Error bounds on the dipole moment μ_z of [CH₂CHCHCHCHCHCHNH₂]⁺

C₇H₁₀N⁺ is the planar all-trans zigzag CH₂–CH–CH–CH–CH–CH–CH–NH₂, numbered 1 to 8 in that order. Its chain bonds lie in the yz plane at ±30° to +y, with the even atoms towards +z, and all its angles are 120°. It has C1–C2 = 1.36, C2–C3 = 1.44, C3–C4 = 1.38, C4–C5 = 1.42, C5–C6 = 1.39, C6–C7 = 1.41, C7–N8 = 1.32, C–H = 1.09 and N–H = 1.01 Å. Ĥ is the Coulomb Hamiltonian of 8 π electrons (50 more are frozen) in 8 orbitals: π₁² π₂² π₃² π₄² of Hartree–Fock (RHF) in cc-pVDZ, and the 4 virtual π combinations closest to the STO-3G space. Its rounded integrals define a finite-basis problem, not the continuum one. Energies are in mEh, with totals counted from E(RHF) = −325.119 Eh. The Fock levels are π₁ −704 (56% on N8), π₂ −614 (28% on C4), π₃ −541 (28% on C2), π₄ −441 (27% on C4), π₅ −61 (30% on C5), π₆ 79 (25% on C7), π₇ 187 (23% on C6) and π₈ 261 (25% on C3). Percentages are uncertified weights of orbitals on atoms and, below, of vectors in excitations i → a of the RHF determinant (only the largest are listed).

ψ is the lowest of 1764 ¹A′ states (in Cs), and A is the dipole moment μ_z, Σqz over all charges q, about the centre of nuclear charge (in D). Operators are projected on these states. Enclose ⟨A⟩ in ψ from the means E, a and standard deviations σ, Δ of Ĥ, A in trial states φ: configuration interaction truncated by excitation rank. A sharp floor under the second level may be used. Bounds are rounded outwards. Widths are taken from the printed bounds; other table entries, intermediate steps and diagnostics use unrounded values.

As an exception, ratios quoted in the text come from the printed numbers. Bounds on sin θ are rounded up, and the worst-case cos θ down.

The one-electron matrix of A has the rounded eigenvalues −1.84, −1.69, −1.55, −1.34, 1.42, 1.67, 1.77, 1.86, and the frozen electrons add 1.78. Filling the unrounded ones from either end with 4 pairs gives A₋ = −11.1 ≤ A ≤ A₊ = 15.3. Shell by shell, RHF gives 1.7818 (frozen electrons) − 2×0.4288 (π₁) − 2×0.1430 (π₂) − 2×0.3165 (π₃) − 2×0.5315 (π₄) ≈ −1.058. The determinant's Δ² = 2×1.61² (π₂ → π₈) + 2×1.41² (π₃ → π₇) + 2×1.24² (π₄ → π₆) + 2×0.941² (π₁ → π₇) + 2×0.761² (π₁ → π₆) + 2×0.651² (π₁ → π₈) + … ≈ 4.33², and its σ² = 241² is 6.4% π₂ π₄ → π₆ π₈, 6.3% π₃ π₄ → π₆ π₇ and 4.7% π₄² → π₆². The second ¹A′ level (77% π₄ → π₅), rounded down, is β = 119. A verified Cholesky factorization of Ĥ − β plus a rank-one term proves that only ψ lies below it (this step needs the whole matrix, and is not timed below).

Write ψ = φ cos θ + χ sin θ, with χ ⊥ φ. Any admixture of levels above β adds to the spread of φ's energy, so (Temple, Eckart) tan θ ≤ σ/(β − E), which for CISD is 86.17/(119 + 68.9): at worst, sin θ = 0.4169 and cos θ = 0.9089. If B ⪰ 0 has mean b in φ, Cauchy–Schwarz gives ⟨B⟩ ≥ ⟨ψ|B|φ⟩²/b ≥ (b cos θ − Δ sin θ)²/b for a positive bracket (Weinhold). Here a = −0.56 and Δ = 3.909. For B = A + 11.1 the bracket is 10.54×0.9089 − 3.909×0.4169 = 7.95, so ⟨A⟩ ≥ −11.1 + 7.95²/10.54 ≈ −6. For B = 15.3 − A the bracket is 15.86×0.9089 − 3.909×0.4169 = 12.79, so ⟨A⟩ ≤ 15.3 − 12.79²/15.86 ≈ 5.0.

The same steps for each trial state, with the milliseconds taken to find it, give:
φ | dimension | ms | E | σ | a | Δ | sin θ ≤ | lower | upper
RHF | 1 | <0.1 | 0.0 | 241 | −1.06 | 4.33 | 0.897 | A₋ | 14.7
CISD | 153 | 2 | −68.9 | 86.2 | −0.56 | 3.91 | 0.417 | −5.1 | 5.0
CISDT | 569 | 18 | −70.2 | 81.5 | −0.48 | 3.92 | 0.396 | −4.8 | 4.7
CISDTQ | 1195 | 180 | −74.4 | 18.5 | −0.41 | 3.86 | 0.0954 | −1.3 | 0.5
CISDTQ5 | 1611 | 460 | −74.4 | 14.3 | −0.41 | 3.86 | 0.0739 | −1.1 | 0.3
CISDTQ56 | 1747 | 580 | −74.5 | 1.89 | −0.41 | 3.86 | 0.00975 | −0.49 | −0.33

The RHF value, −1.058, is first excluded by CISDTQ56, and that proves that correlation in this space raises ⟨A⟩ by 0.56 to 0.73 D. ⟨A⟩ is negative, as CISDTQ56 is the first to prove. The width at CISDTQ56 is 25% of 0.649, the distance from RHF's −1.058 to the uncertified true −0.409.

Diagonalization (uncertified) gives E₀ = −74.51 and ⟨A⟩ = −0.409, and locates the slack. For some of the trial states, the table compares the bound on sin θ that an exact E₀ would allow with the true value, and then shows what the error χ is made of and how much it changes ⟨A⟩:
φ | E − E₀ | Eckart's √((E − E₀)/(β − E₀)) | true sin θ | χ | cosine of χ and (A − a)φ | linear term, sin 2θ ⟨χ, Aφ⟩ | ⟨A⟩ − a
CISD | 5.6 | 0.18 | 0.078 | 47% quadruples | 0.23 | 0.14 | 0.15
CISDT | 4.3 | 0.15 | 0.059 | 81% quadruples | 0.13 | 0.060 | 0.068
CISDTQ | 0.16 | 0.029 | 0.0091 | 52% 5-fold excitations | 0.087 | 0.0061 | 0.0063
CISDTQ5 | 0.082 | 0.021 | 0.0059 | 94% 6-fold excitations | 0.037 | 0.0017 | 0.0018
CISDTQ56 | 0.0011 | 0.0025 | 0.00061 | 66% 7-fold excitations | 0.012 | 5.5×10⁻⁵ | 5.6×10⁻⁵

At CISDT, the bound on sin θ is 6.7 times the truth: it allows for an error only 194 above E₀, while the root-mean-square excitation is 1370. For CISDT, (A − a)φ is 90% singles and χ mainly quadruples, and taking the two as parallel overstates the linear term 7.7-fold.

With CISDTQ56's sin θ ≤ 0.00975, other observables are bounded too:
observable | range | RHF | a | Δ | lower | upper
number of promoted electrons, the total occupation of the orbitals that RHF leaves empty | [0, 8] | 0 | 0.214 | 0.633 | 0.201 | 0.227
spatial extent, Σr² over the 8 active electrons, about the centre of nuclear charge (in a₀²) | [80, 413] | 268.4 | 268.1 | 28.9 | 267.5 | 268.7

Varying C7–N8, with new orbitals, CISDTQ56 gives:
C7–N8 | β − E | σ | sin θ ≤ | range | a | Δ | lower | upper
1.20 Å | 215 | 1.98 | 0.00922 | [−11.1, 14.8] | −0.32 | 3.82 | −0.40 | −0.25
1.32 Å | 194 | 1.89 | 0.00975 | [−11.1, 15.3] | −0.41 | 3.86 | −0.49 | −0.33
1.50 Å | 171 | 1.57 | 0.00919 | [−11.2, 16] | −0.62 | 3.88 | −0.70 | −0.54
1.60 Å | 164 | 1.33 | 0.00811 | [−11.2, 16.5] | −0.76 | 3.87 | −0.83 | −0.70